Closing an energy window from both sides: one C–S σ bond and three lone pairs of the methanethiolate ion

The methanethiolate ion (CH₃S⁻, SMILES C[S-]). Its heavy atoms lie along y. Bond lengths in Å: C–S 1.80. We keep 8 electrons in 7 localized RHF/6-31G* orbitals, and freeze the other 18. Filled in the mean field: 1 = s(S), 2 = σ(C–S), 3 = px(S), 4 = pz(S). Empty: 5 = σ*(C–S), 6 = outer px(S), 7 = outer pz(S). Outer orbitals lie beyond the valence shells.

H = Σ h_pq E_pq + ½ Σ (pq|rs)(E_pq E_rs − δ_qr E_ps), where E_pq = a_p†a_q + b_p†b_q, and a and b annihilate up and down electrons. Our bounds are for this finite model, defined by these rounded integrals, with h_pq = h_qp, (pq|rs) = (qp|rs) = (rs|pq) and all others zero. Repulsion integrals under 15 were replaced by their mean field. All energies are in millihartree.
h11 = −3268, h22 = −3164, h33 = −2782, h44 = −2782, h55 = −2458, h66 = −1938, h77 = −1938, h12 = −260, h15 = 66, h25 = 335, h36 = 603, h47 = 603
(11|11) = 532, (11|22) = 350, (11|33) = 443, (11|44) = 443, (11|55) = 386, (11|66) = 379, (11|77) = 379, (22|22) = 621, (22|33) = 368, (22|44) = 368, (22|55) = 522, (22|66) = 332, (22|77) = 332, (33|33) = 440, (33|44) = 392, (33|55) = 370, (33|66) = 379, (33|77) = 344, (44|44) = 440, (44|55) = 370, (44|66) = 344, (44|77) = 379, (55|55) = 492, (55|66) = 332, (55|77) = 332, (66|66) = 350, (66|77) = 316, (77|77) = 350
(12|12) = 18, (13|13) = 90, (14|14) = 90, (15|15) = 52, (16|16) = 27, (17|17) = 27, (23|23) = 21, (24|24) = 21, (25|25) = 125, (34|34) = 24, (35|35) = 19, (36|36) = 71, (45|45) = 19, (47|47) = 71, (56|56) = 18, (57|57) = 18, (67|67) = 17
(11|15) = 31, (11|25) = −88, (11|36) = −102, (11|47) = −102, (22|12) = 36, (22|15) = −73, (22|25) = 48, (22|36) = −86, (22|47) = −86, (33|12) = 19, (33|25) = −67, (33|36) = −93, (33|47) = −82, (44|12) = 19, (44|25) = −67, (44|36) = −82, (44|47) = −93, (55|12) = 19, (55|15) = −42, (55|25) = 30, (55|36) = −86, (55|47) = −86, (66|12) = 20, (66|15) = −18, (66|25) = −59, (66|36) = −73, (66|47) = −68, (77|12) = 20, (77|15) = −18, (77|25) = −59, (77|36) = −68, (77|47) = −73
(12|15) = −27, (12|25) = −16, (12|36) = −16, (12|47) = −16, (13|16) = −32, (13|23) = 19, (13|26) = −17, (13|35) = −17, (13|56) = 26, (14|17) = −32, (14|24) = 19, (14|27) = −17, (14|45) = −17, (14|57) = 26, (15|36) = 19, (15|47) = 19, (23|35) = −17, (23|56) = 15, (24|45) = −17, (24|57) = 15, (25|36) = 35, (25|47) = 35, (34|67) = 17, (35|56) = −15, (36|47) = 53, (45|57) = −15

We want a narrow window on the energy E of the lowest singlet. Is the lower bound or the trial state more at fault? The variational 2-RDM (two-electron reduced density matrix) lower bound, or bootstrap, is a semidefinite program. Its unknowns are the one- and two-body moments (expectation values), and it minimizes ⟨H⟩ under conditions that the true state meets. The moments that it finds, the minimizer, need not be those of any state. They can be taken real, and averaged over spin rotations and the changes of orbitals' signs that leave H unchanged. We start with the sum rules ⟨N⟩ = 8, ⟨E_pq N⟩ = 8⟨E_pq⟩ and ⟨S²⟩ = 0, and with ⟨O†O⟩ ≥ 0 for every O that removes two electrons (the P condition), adds two (Q) or moves one (G). At each step we try further conditions, going on to larger ones, up to a limit, if none gains much. We shortlist them by their results, and from that list keep the cheapest that gains at least nine tenths as much as the best. We then try some larger trial states, and take the smallest that would gain more than that condition did. As if full CI were out of reach, we allow at most 416 coefficients.

For orbital 1, say, α1 = a1†a1, β1 = b1†b1, α1′ = 1 − α1, n1 = E11, m1 = 2 − n1, S1 is its spin, and z1, s1 and d1 project on zero, single and double occupation. A configuration lists the number of electrons in each orbital. The upper bound comes from a cheap configuration-interaction (CI) trial state, here CI in the configurations 2222000, 2022200, 2211011, 2202020, 2220002, 2112110, 2121101 and 0222200, at −13062.750. Its main configurations, with their weights rounded down, are 2222000 97.9%, 2022200 0.71%, 2211011 0.45%, 2202020 0.24%, 2220002 0.24%, 2112110 0.14%. We start from the minimizer's likeliest configuration, and add others, now and later, in order of their gains in perturbation theory. Numbers are computed in floating point unless they are called proved. Proved bounds are rounded outwards. Unproved energies and gains can be off by 1 in their last digit, as we round them so that they add up. Working uses the printed numbers, an expectation value given without working uses the unrounded moments, and a 0 may be a small number rounded.

Step 1. P, Q and G give −13068.054, which leaves a gap of 5.304. We show a few of the moments, rounded, in units of 10⁻⁵. We mostly pick ones that differ a lot from the trial state's, or that a test below depends on.
moment | meaning | trial state | minimizer
d5 | σ*(C–S) doubly occupied | 789 | 1099
m1 | holes in s(S) | 157 | 456
n5 | electrons in σ*(C–S) | 1858 | 2456
z1 | s(S) empty | 78 | 196
m1n7 | holes in s(S) times electrons in outer pz(S) | 0 | 305
m4n7 | holes in pz(S) times electrons in outer pz(S) | 1583 | 1994
E52² | a pair from σ(C–S) to σ*(C–S) | −16687 | −18115
Against the trial state, the minimizer changes the terms of H that move no electrons by +7.58. Among the others, it saves most on moving a pair from σ(C–S) to σ*(C–S) (−1.78), then two electrons from s(S) and px(S) to σ*(C–S) and outer px(S) (−1.67), then two electrons from s(S) and pz(S) to σ*(C–S) and outer pz(S) (−1.67).
With K = n5 + n6 + n7 electrons excited, ⟨K(K − 1)⟩/⟨K⟩ would be 1 for double excitations alone. It is 1.00 in the trial state and 1.48 in the minimizer, whose excitations come in larger bunches.

Erdahl's T1 condition is ⟨O†O + OO†⟩ ≥ 0 for any sum O of products of three annihilators. The three-body terms cancel. T2 is like T1, but for products of a creator followed by two annihilators. The negative eigenvalues of the whole T1 matrix, over spin orbitals, add up to −3049 in those units, with most weight on products of the orbitals 255 (5%), 366 (5%), 477 (5%) and 155 (5%). Those of T2 add up to −20358, led by 5†25 (2%), 5†36 (2%), 5†47 (2%) and 3†25 (2%).

To find the numbered tests, we scan thousands of simple inequalities at the minimizer, and pick a few that it breaks, favouring short ones with a large estimated gain.

(1) X = β1′ + β2′ + α5 − α1′ − β5 takes integer values, so X(X − 1) ≥ 0.
⟨½X(X − 1)⟩ = ⟨α1′ + β5 − α1′β1′ − α1′β2′ + β1′β2′ − α1′α5 + β1′α5 + α1′β5 − β1′β5 + β2′α5 − β2′β5 − α5β5⟩ = 228 + 1228 − 196 − 61 + 54 − 218 + 182 + 182 − 218 + 914 − 1023 − 1099 = −27, which is impossible. The trial state gives 0.9.

(2) This tests the amplitude for moving an electron from s(S) to σ*(C–S) with the T1 operators u = b1a4a7, v = b1a3a6 and w = a4a5b7, writing (u,v) for ⟨u†v + vu†⟩.
(u,u) = ⟨β1α4α7 + β1′α4′α7′⟩ = ⟨α7 + β1′α4′ − β1′α7 − α4′α7⟩ = 680 + 38 − 76 − 660 = −18, which is already impossible
(v,v) = ⟨β1α3α6 + β1′α3′α6′⟩ = ⟨α6 + β1′α3′ − β1′α6 − α3′α6⟩ = 680 + 38 − 76 − 660 = −18, which is already impossible
(w,w) = ⟨α4α5β7 + α4′α5′β7′⟩ = ⟨α4′ − α4′α5 − α4′β7 + α5β7⟩ = 667 − 165 − 337 + 162 = 327
(u,v) = ⟨a4†a7†a6a3⟩ = −3
(u,w) = ⟨a5†b7†b1a7⟩ = −38
(v,w) = 0
For O = 8u + 4v + w, (O,O) = 64(−18) + 16(−18) + 327 + 64(−3) + 16(−38) + 8(0) = −1913, which is impossible. The trial state gives 321.

Braces limit O to some orbitals. Three sets in braces give the orbitals for each of O's three factors. We can ask that a few orbitals have a positive reduced density matrix, with only the electron numbers and spins that the other orbitals can complete. Its higher moments are new unknowns, shared with any other condition on those orbitals.
A condition's cost is its number of Lagrange multipliers: one for an equation or inequality, and r(r + 1)/2 for each spin block with r rows, which makes 3724 for P, Q and G. Its least eigenvalue is that of its matrix at the current minimizer, in the moments' units, with a row for each distinct product of operators. Its gain is the rise in the bound when we add it and solve again. A density matrix has a row for each allowed state. Higher moments are chosen to make the least eigenvalue as large as possible, even where kept conditions share them.
To search for good orbitals for a type of condition, we estimate the gains of many choices, solve with up to three of the most promising, and list the best. Other candidates may just take the orbitals of a numbered test. In all we solve with 15 conditions, and list 7.
condition | cost | least eigenvalue | gain
(1) alone | 1 | – | 0.027
(2) with any coefficients | 6 | −23 | 0.105
T1 on {1,3,6} | 37 | −33 | 0.051
(1) for every choice of orbitals | 105 | – | 0.092
density matrix of {1,2,5} | 105 | −6.8 | 0.334
T2 on {1,2,5} | 423 | −71 | 0.297
T1 on {1,4,5}{2,4,7}{1,2,5,7} | 721 | −112 | 0.316
We keep the density matrix of {1,2,5}, and the gap falls to 4.970.

We can also lower the upper bound. The trial state has 11 coefficients, one for each spin-adapted configuration, and we try some with more.
trial state | coefficients | fall in energy
the same CI with 1212110 and 1221101 added | 15 | 1.149
the same CI with 1212110, 1221101, 1122200, 0222020, 0222002, 2220200, 2202200 and 2011211 added | 22 | 2.984
CI with a fixed number of electrons in each group of orbitals (2 in {1}, 2 in {2,5}, 2 in {3,6}, 2 in {4,7}) | 37 | −0.784
multireference CISD (up to two electrons moved from 2222000 or 2022200) | 148 | 3.214
We move to the same CI with 1212110 and 1221101 added, at −13063.899, and the gap falls to 3.821.

Step 2.
moment | meaning | trial state | minimizer
m1 | holes in s(S) | 227 | 473
n5 | electrons in σ*(C–S) | 1901 | 2481
z3 | px(S) empty | 246 | 344
m3n6 | holes in px(S) times electrons in outer px(S) | 1598 | 1974
E52² | a pair from σ(C–S) to σ*(C–S) | −16694 | −18145
⟨K(K − 1)⟩/⟨K⟩ is 1.45, against 1.00 in the trial state.

The negative eigenvalues of T1 add up to −2723, led by 366 (6%), 477 (6%), 155 (5%) and 346 (5%). Those of T2 add up to −17588, led by 5†36 (2%), 5†47 (2%), 3†25 (2%) and 4†25 (2%).

(3) This tests the amplitude for moving two electrons from s(S) and σ*(C–S) to px(S) and outer px(S) with the T1 operators u = a3a6b6, v = a1b5a6 and w = b1a5a6.
(u,u) = ⟨α3α6β6 + α3′α6′β6′⟩ = ⟨α3′ − α3′α6 − α3′β6 + α6β6⟩ = 659 − 655 − 333 + 327 = −2, which is already impossible
(v,v) = ⟨α1β5α6 + α1′β5′α6′⟩ = ⟨α1′ − α1′β5 − α1′α6 + β5α6⟩ = 237 − 188 − 84 + 162 = 127
(w,w) = ⟨β1α5α6 + β1′α5′α6′⟩ = ⟨β1′ − β1′α5 − β1′α6 + α5α6⟩ = 237 − 188 − 65 + 161 = 145
(u,v) = ⟨−a3†b6†b5a1⟩ = 64
(u,w) = ⟨a3†b6†b1a5⟩ = −61
(v,w) = ⟨−a1†b5†b1a5⟩ = −37
For O = 4u − v + w, (O,O) = 16(−2) + 127 + 145 − 8(64) + 8(−61) − 2(−37) = −686, which is impossible. The trial state gives 208.

(4) The spin of outer px(S) can couple to px(S) only while that holds one electron, and S3·S6 is −¾ in a singlet and ¼ in a triplet. So S3·S6 ≥ −¾ s3.
⟨¾ s3 + S3·S6⟩ = ¾(631) + (−483) = −9.75, which is impossible. The trial state gives 0.6.

T2′ extends T2 by letting each of its two squares add its own single annihilators, on any of the same orbitals, to O. Doublet or quartet limits O to that spin.
We solve with 16 conditions, and list 8.
condition | cost | least eigenvalue | gain
(3) with any coefficients | 6 | −38 | 0.027
density matrix of {3,6} | 15 | −1.6 | 0.004
(4) for every choice of orbitals | 42 | – | 0.021
T1 on {3,4}{1,6,7}{1,6,7} | 192 | −48 | 0.171
T1 on {1,4,5,7} | 220 | −55 | 0.091
T2′ on {1,3}†{1,3}{1,3,6} | 274 | −47 | 0.060
T1 on {1,4,5}{2,4,7}{1,2,5,7} | 721 | −107 | 0.243
quartet T2 on {1,2,4,5}†{1,4,5,7}{2,4,5,7} | 820 | −106 | 0.359
We keep quartet T2 on {1,2,4,5}†{1,4,5,7}{2,4,5,7}, and the gap falls to 3.462.

trial state | coefficients | fall in energy
the same CI with 1122200, 0222020, 0222002, 2220200 and 2202200 added | 20 | 1.643
the same CI with 1122200, 0222020, 0222002, 2220200, 2202200, 2011211, 2002220 and 2020202 added | 24 | 1.990
CISD (up to two electrons moved from 2222000) | 91 | 1.674
multireference CISD (up to two electrons moved from 2222000 or 2022200) | 148 | 2.065
We move to the same CI with 1122200, 0222020, 0222002, 2220200 and 2202200 added, at −13065.542, and the gap falls to 1.819.

Step 3.
moment | meaning | trial state | minimizer
z3 | px(S) empty | 262 | 347
m3n6 | holes in px(S) times electrons in outer px(S) | 1557 | 1942
n5n6 | electrons in σ*(C–S) times electrons in outer px(S) | 166 | 638
S6·S7 | spin correlation of outer px(S) and outer pz(S) | −3 | 90
E73E64 | electrons from px(S) to outer pz(S) and from pz(S) to outer px(S) | 6551 | 8493
Against the trial state, the minimizer changes the terms of H that move no electrons by +3.81. Among the others, it saves most on moving two electrons from px(S) and pz(S) to outer px(S) and outer pz(S) (−0.95), then a pair from σ(C–S) to σ*(C–S) (−0.83), then a pair from pz(S) to outer pz(S) (−0.69).
⟨K(K − 1)⟩/⟨K⟩ is 1.29, against 1.00 in the trial state.

The negative eigenvalues of T1 add up to −1945, led by 366 (8%), 336 (6%), 356 (6%) and 157 (5%). Those of T2 add up to −11351, led by 5†36 (4%), 2†36 (3%), 3†25 (3%) and 3†36 (3%).

(5) This tests the amplitude for moving two electrons from s(S) and σ*(C–S) to px(S) and outer px(S) with the T1 operators u = a3a6b6, v = a1b5a6 and w = a1a5b6.
(u,u) = ⟨α3α6β6 + α3′α6′β6′⟩ = ⟨α3′ − α3′α6 − α3′β6 + α6β6⟩ = 654 − 647 − 325 + 311 = −7, which is already impossible
(v,v) = ⟨α1β5α6 + α1′β5′α6′⟩ = ⟨α1′ − α1′β5 − α1′α6 + β5α6⟩ = 224 − 158 − 79 + 162 = 149
(w,w) = ⟨α1α5β6 + α1′α5′β6′⟩ = ⟨α1′ − α1′α5 − α1′β6 + α5β6⟩ = 224 − 201 − 63 + 162 = 122
(u,v) = ⟨−a3†b6†b5a1⟩ = 71
(u,w) = ⟨a3†a6†a5a1⟩ = −11
(v,w) = ⟨−a5†b6†b5a6⟩ = −5
For O = 13u − 5v + w, (O,O) = 169(−7) + 25(149) + 122 − 130(71) + 26(−11) − 10(−5) = −6802, which is impossible. The trial state gives 5015.

(6) This tests the amplitude for moving an electron from px(S) to outer px(S) with the T2 operators u = b3†a3a6 and v = b1†a1a3.
(u,u) = ⟨α3β3′α6 + α3′β3α6′⟩ = ⟨α3′ − α3′β3′ − α3′α6 + β3′α6⟩ = 654 − 347 − 647 + 325 = −15, which is already impossible
(v,v) = ⟨α1β1′α3 + α1′β1α3′⟩ = ⟨β1′ − α1′β1′ + α1′α3′ − β1′α3′⟩ = 224 − 152 + 64 − 49 = 87
(u,v) = ⟨a6†b1†b3a1⟩ = 38
For O = 3u − v, (O,O) = 9(−15) + 87 − 6(38) = −276, which is impossible. The trial state gives 68.

We solve with 16 conditions, and list 9.
condition | cost | least eigenvalue | gain
(6) with any coefficients | 3 | −27 | 0.059
T2 on {3,6} | 39 | −14 | 0.021
T1 on {1,3,5,6} | 220 | −59 | 0.182
T1 on {1,3,6}{1,3,6}{2,3,5} | 328 | −62 | 0.193
T2 on {1,3,6} | 423 | −59 | 0.102
T1 on {1,4,5}{2,4,7}{1,2,5,7} | 721 | −17 | 0.044
quartet T2 on {1,2,3,5}†{1,3,5,6}{2,3,5,6} | 820 | −109 | 0.410
T1 on {1,2,3,5,6} | 875 | −97 | 0.308
density matrix of {1,3,5,6} | 902 | −2.5 | 0.378
We keep quartet T2 on {1,2,3,5}†{1,3,5,6}{2,3,5,6}, and the gap falls to 1.409.

trial state | coefficients | fall in energy
the same CI with 2011211, 2002220 and 2020202 added | 24 | 0.347
the same CI with 2011211, 2002220, 2020202, 2200022, 2101121, 2110112, 1201121 and 1210112 added | 33 | 0.600
CISD (up to two electrons moved from 2222000) | 91 | 0.031
multireference CISD (up to two electrons moved from 2222000, 2022200 or 2211011) | 301 | 0.749
We move to the same CI with 2011211, 2002220, 2020202, 2200022, 2101121, 2110112, 1201121 and 1210112 added, at −13066.142, and the gap falls to 0.809.

Step 4.
moment | meaning | trial state | minimizer
m1n7 | holes in s(S) times electrons in outer pz(S) | 90 | 206
m4n7 | holes in pz(S) times electrons in outer pz(S) | 1670 | 1840
S3·S7 | spin correlation of px(S) and outer pz(S) | 3 | −36
S6·S7 | spin correlation of outer px(S) and outer pz(S) | −3 | 50
E63² | a pair from px(S) to outer px(S) | −9975 | −10476

The negative eigenvalues of T1 add up to −811, led by 136 (12%), 147 (12%), 256 (8%) and 257 (8%). Those of T2 add up to −3408, led by 6†47 (7%), 7†36 (7%), 6†36 (4%) and 7†47 (4%).

(7) X = α1′ + α4′ − α7 takes integer values, so X(X − 1) ≥ 0.
⟨½X(X − 1)⟩ = ⟨α7 + α1′α4′ − α1′α7 − α4′α7⟩ = 630 + 30 − 52 − 624 = −16, which is impossible. The trial state gives 0.1.

We solve with 22 conditions, and list 9. From a long list like this one we also drop some at random, but never the best of all.
condition | cost | least eigenvalue | gain
(7) alone | 1 | – | 0.025
density matrix of {1,4,7} | 105 | −1.2 | 0.035
T2 on {4,6,7} | 423 | −44 | 0.025
T1 on {6,7}{1,3,4,5}{1,3,4,5} | 606 | −32 | 0.075
T1 on {1,3,4,6,7} | 875 | −21 | 0.054
density matrix of {1,3,5,6} | 902 | −0.62 | 0.103
density matrices of {1,4,5,7} and {3,4,6,7} | 1804 | −1.5 | 0.156
all of T1 | 6958 | −37 | 0.183
T2 on {1,3,4,6,7}†{3,4,6,7}{1,3,4,6,7} | 8535 | −64 | 0.080
We keep all of T1, and the gap falls to 0.626.

trial state | coefficients | fall in energy
the same CI with 0211211, 1112210, 1121201, 2201021 and 2210012 added | 41 | 0.086
the same CI with 0211211, 1112210, 1121201, 2201021, 2210012, 1222100, 0202220 and 0220202 added | 44 | 0.123
CISDT (up to three electrons moved from 2222000) | 255 | −0.464
multireference CISD (up to two electrons moved from 2222000, 2022200 or 2211011) | 301 | 0.149
The condition gained more, so the trial state stays.

Step 5. The unit is now 10⁻⁴.
moment | meaning | trial state | minimizer
m3 | holes in px(S) | 122 | 129
n6 | electrons in outer px(S) | 119 | 126
n7 | electrons in outer pz(S) | 119 | 126
E63² | a pair from px(S) to outer px(S) | −997 | −1035
E63E74 | electrons from px(S) to outer px(S) and from pz(S) to outer pz(S) | −1389 | −1421
Against the trial state, the minimizer changes the terms of H that move no electrons by +1.56. Among the others, it saves most on moving two electrons from px(S) and pz(S) to outer px(S) and outer pz(S) (−0.33), then a pair from px(S) to outer px(S) (−0.27), then a pair from pz(S) to outer pz(S) (−0.27).

The whole T1 matrix has hardly any negative part. The negative eigenvalues of T2 add up to −94, led by 6†36 (5%), 7†47 (5%), 1†34 (4%) and 2†25 (2%).

We solve with 12 conditions, and list 7.
condition | cost | least eigenvalue | gain
density matrices of {2,4,5,7} and {3,4,6,7} | 1804 | −0.03 | 0.031
density matrices of {1,4,5,7} and {3,4,6,7} | 1804 | −0.03 | 0.036
T2 on {3,4,6,7} | 2380 | −0.81 | 0.010
T1 on {1,2,3,4,5,6} | 2695 | 0.02 | 0.000
T2′ on {1,2,4,5,7}†{1,2,5}{1,2,4,7} | 7140 | −0.35 | 0.014
quartet T2 | 10878 | −1.1 | 0.061
T2′ on {1,2,3,4}†{1,5,6,7}{3,4,5,6,7} | 11187 | −1.4 | 0.150
We keep T2′ on {1,2,3,4}†{1,5,6,7}{3,4,5,6,7}, and the gap falls to 0.476.

trial state | coefficients | fall in energy
the same CI with 0211211, 1112210 and 1121201 added | 39 | 0.055
the same CI with 0211211, 1112210, 1121201, 2201021 and 2210012 added | 41 | 0.086
CI with at most two singly occupied orbitals | 245 | −12.683
multireference CISD (up to two electrons moved from 2222000, 2022200 or 2211011) | 301 | 0.149
The condition gained more, so the trial state stays.

Step 6. The unit is now 10⁻⁵.
moment | meaning | trial state | minimizer
n5 | electrons in σ*(C–S) | 2331 | 2440
m1n5 | holes in s(S) times electrons in σ*(C–S) | 512 | 624
m3n6 | holes in px(S) times electrons in outer px(S) | 1670 | 1750
m4n7 | holes in pz(S) times electrons in outer pz(S) | 1670 | 1750
E63E74 | electrons from px(S) to outer px(S) and from pz(S) to outer pz(S) | −13891 | −14099

The whole T1 matrix has hardly any negative part. The negative eigenvalues of T2 add up to −624, led by 6†36 (6%), 7†47 (6%), 2†25 (5%) and 6†67 (3%).

(8) X = α1′ + β3′ + α4′ − β6 − α7 takes integer values, so X(X − 1) ≥ 0.
⟨½X(X − 1)⟩ = ⟨β6 + α7 + α1′β3′ + α1′α4′ − α1′β6 − α1′α7 + β3′α4′ − β3′β6 − β3′α7 − α4′β6 − α4′α7 + β6α7⟩ = 615 + 615 + 25 + 23 − 35 − 34 + 131 − 604 − 135 − 135 − 604 + 132 = −6, which is impossible. The trial state gives 0.5.

condition | cost | least eigenvalue | gain
(8) alone | 1 | – | 0.008
quartet T2 | 10878 | −7.4 | 0.031
T2 on {1,2,3,4,5,6} | 27531 | −3.7 | 0.017
T2′ on {1,2,3,4,5,7}†{2,5,6,7}{1,3,4,5,6,7} | 36762 | −28 | 0.149
We keep T2′ on {1,2,3,4,5,7}†{2,5,6,7}{1,3,4,5,6,7}, and the gap falls to 0.327.

trial state | coefficients | fall in energy
the same CI with 0211211, 1112210 and 1121201 added | 39 | 0.055
the same CI with 0211211, 1112210, 1121201, 2201021 and 2210012 added | 41 | 0.086
the same CI with 0211211, 1112210, 1121201, 2201021, 2210012, 1222100, 0202220 and 0220202 added | 44 | 0.123
multireference CISD (up to two electrons moved from 2222000, 2022200 or 2211011) | 301 | 0.149
The condition gained as much, so the trial state stays.

We stop here, as the conditions have grown too costly.

These six additions cost 56652. Leaving out each addition in turn would lose 0.002, 0.000, 0.000, 0.032, 0.000 and 0.149. So T2′ on {1,2,3,4}†{1,5,6,7}{3,4,5,6,7}, for one, could now be dropped. For comparison, with the last trial state, P, Q and G would leave 0.795 with all of T1 at a cost of 6958, or 0.238 with all of T2′ at a cost of 74781.

For the conditions that we kept, the Lagrange multipliers write H as a constant plus terms with nonnegative expectation values (a sum-of-squares certificate, too long to print). Rounding them and the trial state, checking in exact arithmetic and rounding the result outwards proves −13066.470 ≤ E ≤ −13066.141.
Evaluating the certificate in the trial state shows where the remaining gap is, rounded so as to add up: 0.011 in P, 0.020 in Q, 0.075 in G, 0.004 in the density matrix of {1,2,5}, 0.004 in quartet T2 on {1,2,3,5}†{1,3,5,6}{2,3,5,6}, 0.014 in all of T1 and 0.199 in T2′ on {1,2,3,4,5,7}†{2,5,6,7}{1,3,4,5,6,7}. The other conditions have under 0.001 each. Full CI, which is affordable here, gives −13066.337, so 0.195 of the gap is the trial state's own error.